The head of the 1 ← 0 band of ⁶⁹Ga³⁷Cl

For the ¹Σ⁺ state of ⁶⁹Ga³⁷Cl, let ρ = r/(2.211 Å) > 0 be the scaled bond length and z = 1 − 1/ρ. At rotational quantum number J, in cm⁻¹,

H_J = 0.1433(−d²/dρ² + J(J + 1)/ρ²) + V, V = 239100z² − 252000z³ − 58000z⁴ − 884000z⁵ + 8700000z⁶.

The constant B = 0.1433 belongs to the reduced mass 24.061 u. V was fitted to CCSD(T)/def2-TZVPP energies from 2.01 to 2.59 Å (rms error 1 cm⁻¹ about its unrounded minimum) and made to keep a single well outside that range; the rounded numbers define H_J.

Its eigenvalues are E(v, J), v = 0, 1, …. The R branch has lines R(J) = E(1, J + 1) − E(0, J). Find a J at which they stop rising and turn back, and prove it. All claims are about this model, not about experiment.

Bounds, including derived ones, are rounded outwards (lower ones down, upper ones up). Widths come from the rounded bounds, not all of which are printed.

An uncertified grid solution has rotational constants B₀ = 0.1429568 and B₁ = 0.1422694. With m = J + 1 the lines are then near 367.77 + 0.2852262m − 0.0006874m², highest at J ≈ 206.47. The centrifugal term −4Dm³, with D = 0.1433²/239100 = 8.59×10⁻⁸, moves this to 181.496, and the grid's own lines peak at J = 181. A proof needs opposite signs for

R(181) − R(180) = E(1, 182) − E(1, 181) − E(0, 181) + E(0, 180),
R(182) − R(181) = E(1, 183) − E(1, 182) − E(0, 182) + E(0, 181).

Upper bounds alone decide neither. Sharp lower bounds up to v = 1 need a rough one on v = 2. Sturm's theorem gives V ≥ 185000(z + 0.004)² − 14 on z < 1. This Kratzer potential has the exact levels 185000·1.004²·(1 − g/n²) − 14, with g = 185000/0.1433 = 1290997.91 and n = v + ½ + √(g + (J + ½)²). Hence E(2, 180) ≥ 5364.2 (n = 1152.968668), E(2, 181) ≥ 5413.6 (n = 1153.125985), E(2, 182) ≥ 5463.3 (n = 1153.284149) and E(2, 183) ≥ 5513.2 (n = 1153.443160).

At J = 182, the 2 functions ρ^(1259 + k) exp(−1230ρ), k = 0, 1, have Ritz values θ = 4850.754, 5195.676, rounded up. The residuals (H − θᵢ)φᵢ of the Ritz vectors have the Gram matrix

G ≈ [22.59, −6.933; −6.933, 88.02].

The distances to 5463.3 are d = 612.5, 267.6. Lehmann's lower bounds are the eigenvalues of the matrix form of Temple's formula,

θᵢδᵢⱼ − Gᵢⱼ/√(dᵢdⱼ) ≈ [4850.717, 0.017; 0.017, 5195.347],

namely E(0, 182) ≥ 4850.716 and E(1, 182) ≥ 5195.346.

The table's first two rows take their upper bounds from ρ^1259 to ρ^1260, times exp(−1230ρ), and each later row adds one power at either end. Widths of enclosures are relative to 2B = 0.2866, the spacing of lines near the band's origin. Bounds that are not printed are kept to 7 decimals. Lehmann's times leave out optimizing the Kratzer potential and the exponents.

lower bounds | width of E(0, 182) | width of E(1, 182) | R(181) − R(180) | R(182) − R(181) | time
Kratzer | 5870% | 16300% | [−64, 64] | [−64, 64] | 200 ms
Lehmann, 2 functions | 13% | 115% | [−0.39, 0.38] | [−0.38, 0.40] | 20 ms
Lehmann, 4 functions | 0.089% | 113% | [−0.33, 0.33] | [−0.33, 0.33] | 20 ms
Lehmann, 6 functions | 0.0041% | 0.062% | [0.00085, 0.00124] | [−0.00092, −0.00053] | 30 ms
Lehmann, 8 functions | 3.5×10⁻⁵% | 0.00066% | [0.0010408, 0.0010442] | [−0.0007289, −0.0007242] | 30 ms
Lehmann, 10 functions | 3.5×10⁻⁵% | 7.0×10⁻⁵% | [0.0010424, 0.0010430] | [−0.0007265, −0.0007260] | 40 ms

Both signs are first decided with 6 functions. The last row gives

J | E(0, J) | E(1, J + 1) | R(J)
180 | [4751.0635663, 4751.0635664] | [5145.8814034, 5145.8814036] | [394.8178370, 394.8178373]
181 | [4800.7719475, 4800.7719476] | [5195.5908273, 5195.5908275] | [394.8188797, 394.8188800]
182 | [4850.7321418, 4850.7321419] | [5245.5502954, 5245.5502955] | [394.8181535, 394.8181537]

So the R branch of ⁶⁹Ga³⁷Cl turns back at J = 181, about 27.0 cm⁻¹ above the band's origin. The rigid estimate 206.47 is 25 lines too late, and the corrected one, 181.496, names the right line.

Gaps and ratios use the printed bounds unless stated. Intermediate decimals and uncertified values are each rounded from full precision, but the formula for the lines and both estimates of J use the printed constants.